A sum of squares for the XYZ model on an open chain of three sites

Each site has a spin ½ with Pauli matrices X, Y, Z, and a string is a product of these. Enclose the lowest eigenvalue E₀ of
  (a) H = −2X₁X₂ + 3X₂X₃ + 3Y₁Y₂ + 3Y₂Y₃ + 4Z₁Z₂ + 4Z₂Z₃
  (b) H = X₁X₂ − 3X₂X₃ − 3Y₁Y₂ + 2Y₂Y₃ + Z₁Z₂ + 3Z₂Z₃
  (c) H = X₁X₂ + X₂X₃ + Y₁Y₂ + Y₂Y₃ + 3Z₁Z₂ + 3Z₂Z₃
  (d) H = 3X₁X₂ − 2X₂X₃ − Y₁Y₂ − Y₂Y₃ + Z₁Z₂ + 2Z₂Z₃

Bounds are rounded outwards (lower ones down, upper ones up). Unless stated otherwise, percentages come from the rounded numbers as printed.

(a) Giving each term its own lowest eigenvalue, E₀ ≥ −19. The aim is to write the energy as a constant plus squares A†A, whose means cannot be negative. In A†A, two strings with real coefficients leave a cross term only if they commute, and a relative factor i reverses that. Take
  A₁ = Z₂Z₃ + 8iZ₁Y₂X₃ − 6iY₁X₂Z₃ + 5iZ₁X₂Y₃ + 6iX₁Z₂Y₃ − 3Z₁Z₃ + 8Y₁Y₃
    A₁†A₁ = 235 + 72Y₁Y₂ + 90Z₁Z₂ + 80Z₂Z₃ + 48Y₂Y₃ − 44X₁X₂ + 66X₂X₃
  A₂ = 3X₂ − iZ₁Y₂ + 3iZ₂Y₃
    A₂†A₂ = 19 + 6Z₁Z₂ + 18Y₂Y₃
Let W = A₁†A₁ + A₂†A₂, and compare it with the energy term by term:
operator | coefficient in W | in 24H
X₁X₂ | −44 | −48
X₂X₃ | 66 | 72
Y₁Y₂ | 72 | 72
Y₂Y₃ | 48 + 18 = 66 | 72
Z₁Z₂ | 90 + 6 = 96 | 96
Z₂Z₃ | 80 | 96
1 | 235 + 19 = 254 | 0
So 24H = W − 254 − 4X₁X₂ + 6X₂X₃ + 6Y₂Y₃ + 16Z₂Z₃. As ⟨W⟩ ≥ 0 and no string's mean exceeds 1 in size, E₀ ≥ (−254 − 4 − 6 − 6 − 16)/24 = −143/12 ≥ −11.9167.

For an upper bound, take the state (unnormalized, with Z = 1 on ↑):
  |↑↑↑⟩ + |↑↑↓⟩ − |↑↓↑⟩ + |↑↓↓⟩ − 7|↓↑↓⟩ + 4|↓↓↑⟩ on sites 1, 2 and 3, with ⟨X₁X₂⟩ = −2/23, ⟨Y₁Y₂⟩ = −22/69, ⟨Z₁Z₂⟩ = −11/23, ⟨X₂X₃⟩ = −56/69, ⟨Y₂Y₃⟩ = −20/23, ⟨Z₂Z₃⟩ = −65/69
This gives ⟨H⟩ = −2·(−2/23) + 3·(−56/69) + 3·(−22/69) + 3·(−20/23) + 4·(−11/23) + 4·(−65/69) = −794/69 ≤ −11.5072.

Hence −11.9167 ≤ E₀ ≤ −11.5072, a gap of 3.6% of the trial energy's depth below the spectrum's mean (at 0). Numerically (uncertified) E₀ ≈ −11.5803, so the lower bound has 82% of the slack. Of the unrounded lower bound's slack in the ground state, in shares rounded to add up, the squares in turn hold 14%, 6%, and the leftover terms 80%.

(b) Term by term, E₀ ≥ −13. Take
  A₁ = Y₁Y₂ − 5Y₂Y₃ + 5iY₁Z₂X₃ + 2iZ₁Y₂X₃ + 5iY₁X₂Z₃ + 2iX₁Y₂Z₃ − X₁X₃ + Z₁Z₃ + 8Y₁Y₃
    A₁†A₁ = 150 − 90X₂X₃ + 90Z₂Z₃ + 58Y₂Y₃ − 88Y₁Y₂ + 30X₁X₂ + 30Z₁Z₂
Let W = A₁†A₁:
operator | in W | in 30H
X₁X₂ | 30 | 30
X₂X₃ | −90 | −90
Y₁Y₂ | −88 | −90
Y₂Y₃ | 58 | 60
Z₁Z₂ | 30 | 30
Z₂Z₃ | 90 | 90
1 | 150 | 0
So 30H = W − 150 − 2Y₁Y₂ + 2Y₂Y₃. Thus E₀ ≥ (−150 − 2 − 2)/30 = −77/15 ≥ −5.1334.

For an upper bound, take the uniform mixture with Y₁Y₂ = 1, Y₂Y₃ = −1. Only products of the fixed strings have nonzero means, so ⟨X₁X₂⟩ = ⟨X₂X₃⟩ = ⟨Z₁Z₂⟩ = ⟨Z₂Z₃⟩ = 0. This gives ⟨H⟩ = −3 + 2·(−1) = −5.

Hence −5.1334 ≤ E₀ ≤ −5, a gap of 2.7% of the trial energy's depth below the spectrum's mean (at 0). Numerically E₀ ≈ −5.0000, so the lower bound has all of the slack.

(c) Term by term, E₀ ≥ −10. H is unchanged by the site permutation (1 3). Average the ground state over the group that this generates, and write ≃ between operators that then have equal means. Then H ≃ 2X₁X₂ + 2Y₁Y₂ + 6Z₁Z₂. Take
  A₁ = X₁ + 4X₂ + iY₁Z₂ − 3iY₂Z₃
    A₁†A₁ = 27 + 8X₁X₂ − 2Z₁Z₂ + 8Y₁Y₂ + 24Z₂Z₃ ≃ 27 + 8X₁X₂ + 22Z₁Z₂ + 8Y₁Y₂
Let W = A₁†A₁:
operator | in W | in 4H
X₁X₂ | 8 | 8
Y₁Y₂ | 8 | 8
Z₁Z₂ | 22 | 24
1 | 27 | 0
So 4H ≃ W − 27 + 2Z₁Z₂. Thus E₀ ≥ (−27 − 2)/4 = −29/4 = −7.25.

For an upper bound, take the state:
  |↑↓↓⟩ − 4|↓↑↓⟩ + |↓↓↑⟩ on sites 1, 2 and 3, with ⟨X₁X₂⟩ = ⟨Y₁Y₂⟩ = ⟨X₂X₃⟩ = ⟨Y₂Y₃⟩ = −4/9, ⟨Z₁Z₂⟩ = ⟨Z₂Z₃⟩ = −8/9
This gives ⟨H⟩ = −4/9 − 4/9 − 4/9 − 4/9 + 3·(−8/9) + 3·(−8/9) = −64/9 ≤ −7.1111.

Hence −7.25 ≤ E₀ ≤ −7.1111, a gap of 2.0% of the trial energy's depth below the spectrum's mean (at 0). Numerically E₀ ≈ −7.1231, so the lower bound has 91% of the slack.

(d) Term by term, E₀ ≥ −10. Take
  A₁ = 10 − 10X₂X₃ + iY₁X₂Z₃ − 3iZ₁X₂Y₃
    A₁†A₁ = 210 − 200X₂X₃ − 20Y₁Y₃ − 60Z₁Z₃ − 6X₁X₃
  A₂ = 5 + 7X₁X₂ − Y₁Y₂ + Z₁Z₂ − 3iX₁Y₂Z₃ − iX₁Z₂Y₃
    A₂†A₂ = 86 + 72X₁X₂ − 24Y₁Y₂ + 24Z₁Z₂ + 42Z₂Z₃ − 14Y₂Y₃ + 6Z₁Z₃ + 2Y₁Y₃ + 6X₂X₃
Let W = A₁†A₁ + 10A₂†A₂:
operator | in W | in 240H
X₁X₂ | 10·72 = 720 | 720
X₂X₃ | −200 + 10·6 = −140 | −480
Y₁Y₂ | 10·(−24) = −240 | −240
Y₂Y₃ | 10·(−14) = −140 | −240
Z₁Z₂ | 10·24 = 240 | 240
Z₂Z₃ | 10·42 = 420 | 480
Y₁Y₃ | −20 + 10·2 = 0 | 0
Z₁Z₃ | −60 + 10·6 = 0 | 0
X₁X₃ | −6 | 0
1 | 210 + 10·86 = 1070 | 0
So 240H = W − 1070 − 340X₂X₃ − 100Y₂Y₃ + 60Z₂Z₃ + 6X₁X₃. Thus E₀ ≥ (−1070 − 340 − 100 − 60 − 6)/240 = −197/30 ≥ −6.5667.

For an upper bound, take the state:
  3|↑↑↑⟩ + 6|↑↑↓⟩ + 7|↑↓↑⟩ + 2|↑↓↓⟩ − 2|↓↑↑⟩ − 7|↓↑↓⟩ − 6|↓↓↑⟩ − 3|↓↓↓⟩ on sites 1, 2 and 3, with ⟨X₁X₂⟩ = −32/49, ⟨Y₁Y₂⟩ = 4/49, ⟨Z₁Z₂⟩ = −4/49, ⟨X₂X₃⟩ = 48/49, ⟨Y₂Y₃⟩ = 36/49, ⟨Z₂Z₃⟩ = −36/49
This gives ⟨H⟩ = 3·(−32/49) − 2·(48/49) − 4/49 − 36/49 − 4/49 + 2·(−36/49) = −44/7 ≤ −6.2857.

Hence −6.5667 ≤ E₀ ≤ −6.2857, a gap of 4.5% of the trial energy's depth below the spectrum's mean (at 0). Numerically E₀ ≈ −6.2973, so the lower bound has 96% of the slack. The squares hold 8%, 15%, and the leftover terms 77%.